Rydberg blockade on a line of 12, at detuning Δ = 1

12 atoms are numbered along a line, and atoms up to three places apart are blockaded. No such pair may be doubly excited. In units of half the Rabi frequency, H = −Σ σˣᵢ − Δk on the allowed configurations, where k counts excited atoms and Δ = 1. Bound the lowest energy E₀.

Bounds, including those on Hψ/ψ, ⟨k⟩ and the cliques' levels, are rounded outwards (lower ones down, upper ones up). Widths come from the printed bounds.

Keeping the blockade only inside the cliques {1,2,3,4}, {5,6,7,8}, {9,10,11,12} enlarges the space, which can only lower the energy. Each clique is then a superatom whose drive grows as √size, with lowest level −(1 + √(1 + 4×4))/2 > −2.562, so E₀ ≥ −3×2.562 = −7.686.

Off-diagonal elements are ≤ 0, so E₀ ≥ min Hψ/ψ for any ψ > 0 (Barta). The N(k) configurations with k excitations leave at most F(k) atoms free to be excited. Take ψ = 0.64ᵏ. Then Hψ/ψ (last column) is lowest for an excited set that leaves the most free:
k | N | such a set | its free atoms | F | −k/0.64 − k − 0.64F ≥
0 | 1 | {} | {1…12} | 12 | −7.68
1 | 12 | {1} | {5…12} | 8 | −7.69
2 | 36 | {1,5} | {9,10,11,12} | 4 | −7.69
3 | 20 | {1,5,9} | {} | 0 | −7.69
So this ψ gives E₀ ≥ −7.69. From above, ψ = 0.65ᵏ weights the rows by N×0.4225ᵏ ≈ 1, 5.07, 6.43, 1.51. The unrounded weights give ⟨k⟩ ≥ 1.602, so E₀ ≤ −(1 + 2/0.65)⟨k⟩ ≤ −6.53.

Now let ψ be any function of k. Barta gives E₀ ≥ −7.69 if every ratio r(k) = ψ(k+1)/ψ(k) has F(k)r(k) ≤ 7.69 − k − k/r(k−1). Rounding each down:
  r(0) = 7.69/12 → 0.64
  r(1) = (7.69 − 1 − 1/0.64)/8 → 0.64
  r(2) = (7.69 − 2 − 2/0.64)/4 → 0.641
and finally 7.69 − 3 − 3/0.641 ≈ 0.0098 ≥ 0. This is a tridiagonal eigenproblem with squared off-diagonals (k+1)F(k) = 12, 16, 12. Rayleigh's upper bound replaces F(k) by its mean (k+1)N(k+1)/N(k), giving 12, 2²×36/12 ≈ 12.0, 3²×20/36 ≈ 5.00.

Barta's and Rayleigh's bounds, each optimized separately, with parameters counted after symmetry and widths relative to the 3.7865 that driving provably gains below −3:
  ψ(k), from the two tridiagonal eigenvalues (3 parameters): [−7.6847, −6.5845], 29%
  a factor per excited atom (6 parameters): [−7.6847, −6.7367], 25%
  × a function of k (8 parameters): [−7.3613, −6.7498], 16%
  × a factor per free atom (13 parameters): [−6.9139, −6.7836], 3.4%
  × pair factors at distance 2 in the blockade graph (19 parameters): [−6.8332, −6.7843], 1.3%
  eigenvector (all 69 configurations): [−6.7866, −6.7865]

Eigenvectors also give E₀ ≥ −6.3604 at Δ = 0.75 and −7.2434 at 1.25. By concavity in Δ, the ground state's ⟨k⟩ lies between 4(6.7865 − 6.3604) = 1.7044 and 4(7.2434 − 6.7865) = 1.8276.